Conserved strings in an Ising–XXZ model on a graph of five sites and seven bonds

Each site has a spin ½ with Pauli matrices X, Y, Z, and a string is a product of these. Find the lowest eigenvalue E₀, and the next, of
  (a) H = −2Z₁Z₂ − 2Z₁Z₃ − 3Z₂Z₃ − 2Z₂Z₄ − 3Z₂Z₅ − 2Z₃Z₄ − 2Z₃Z₅ + X₂X₃ + Y₂Y₃
  (b) H = −2Z₁Z₂ − 2Z₁Z₃ − Z₂Z₃ − 2Z₂Z₄ − 2Z₂Z₅ − 2Z₃Z₄ − 2Z₃Z₅ + 2X₂X₃ + 2Y₂Y₃

Lower bounds are rounded down. Percentages come from the rounded numbers as printed.

(a) A sum Σ aP of mutually anticommuting strings squares to Σ a², so it is at least −√(Σ a²). Splitting the terms into such groups,
  X₂X₃ − 2Z₁Z₃ ≥ −√(1 + 4) = −√5
  Y₂Y₃ − 3Z₂Z₅ ≥ −√(1 + 9) = −√10
  −2Z₁Z₂ − 3Z₂Z₃ − 2Z₂Z₄ − 2Z₃Z₄ − 2Z₃Z₅ ≥ −11 (term by term)
and E₀ ≥ −11 − √5 − √10 ≥ −16.3984.

The independent strings q₁ = Z₂Z₃, q₂ = Z₁Z₄ and q₃ = Z₁Z₅ commute with each other and with every term, so each can be set to ±1. Since Z₁Z₃ = q₁·Z₁Z₂, Z₂Z₄ = q₂·Z₁Z₂, Z₂Z₅ = q₃·Z₁Z₂, Z₃Z₄ = q₁q₂·Z₁Z₂, Z₃Z₅ = q₁q₃·Z₁Z₂, Y₂Y₃ = −q₁·X₂X₃, Z₂Z₃ = q₁,
  H = −3q₁ + (−2 − 2q₁ − 2q₂ − 3q₃ − 2q₁q₂ − 2q₁q₃)Z₁Z₂ + (1 − q₁)X₂X₃.
Here Z₁Z₂ and X₂X₃ anticommute. In a sector their sum is traceless, and gives a square root with either sign.

Each row is a sector. Its lowest level is the constant, if any, minus the length of each vector of coefficients.
q₁ q₂ q₃ | constant | coefficients of Z₁Z₂, X₂X₃ | lowest level
+ + + | −3 | (−13, 0) | −16
+ + − | −3 | (−3, 0) | −6
+ − + | −3 | (−5, 0) | −8
+ − − | −3 | (5, 0) | −8
− + + | 3 | (−1, 2) | 3 − √5 ≈ 0.764
− + − | 3 | (1, 2) | 3 − √5 ≈ 0.764
− − + | 3 | (−1, 2) | 3 − √5 ≈ 0.764
− − − | 3 | (1, 2) | 3 − √5 ≈ 0.764

Each choice of the q's and of the roots' signs holds two states. So E₀ = −16, with two states. The next level is −8, and the gap is 8. The first bound was 2.5% too low.

(b) Grouping the terms,
  2X₂X₃ − 2Z₁Z₃ ≥ −√(4 + 4) = −2√2
  2Y₂Y₃ − 2Z₃Z₄ ≥ −√(4 + 4) = −2√2
  −2Z₁Z₂ − Z₂Z₃ − 2Z₂Z₄ − 2Z₂Z₅ − 2Z₃Z₅ ≥ −9 (term by term)
and E₀ ≥ −9 − 4√2 ≥ −14.6569.

As before,
  H = −q₁ + (−2 − 2q₁ − 2q₂ − 2q₃ − 2q₁q₂ − 2q₁q₃)Z₁Z₂ + (2 − 2q₁)X₂X₃.

q₁ q₂ q₃ | constant | coefficients of Z₁Z₂, X₂X₃ | lowest level
+ + + | −1 | (−12, 0) | −13
+ + − | −1 | (−4, 0) | −5
+ − + | −1 | (−4, 0) | −5
+ − − | −1 | (4, 0) | −5
− + + | 1 | (0, 4) | −3
− + − | 1 | (0, 4) | −3
− − + | 1 | (0, 4) | −3
− − − | 1 | (0, 4) | −3

Each choice of the q's and of the roots' signs holds two states. So E₀ = −13, with two states. The next level is −5, and the gap is 8. The first bound was 13% too low.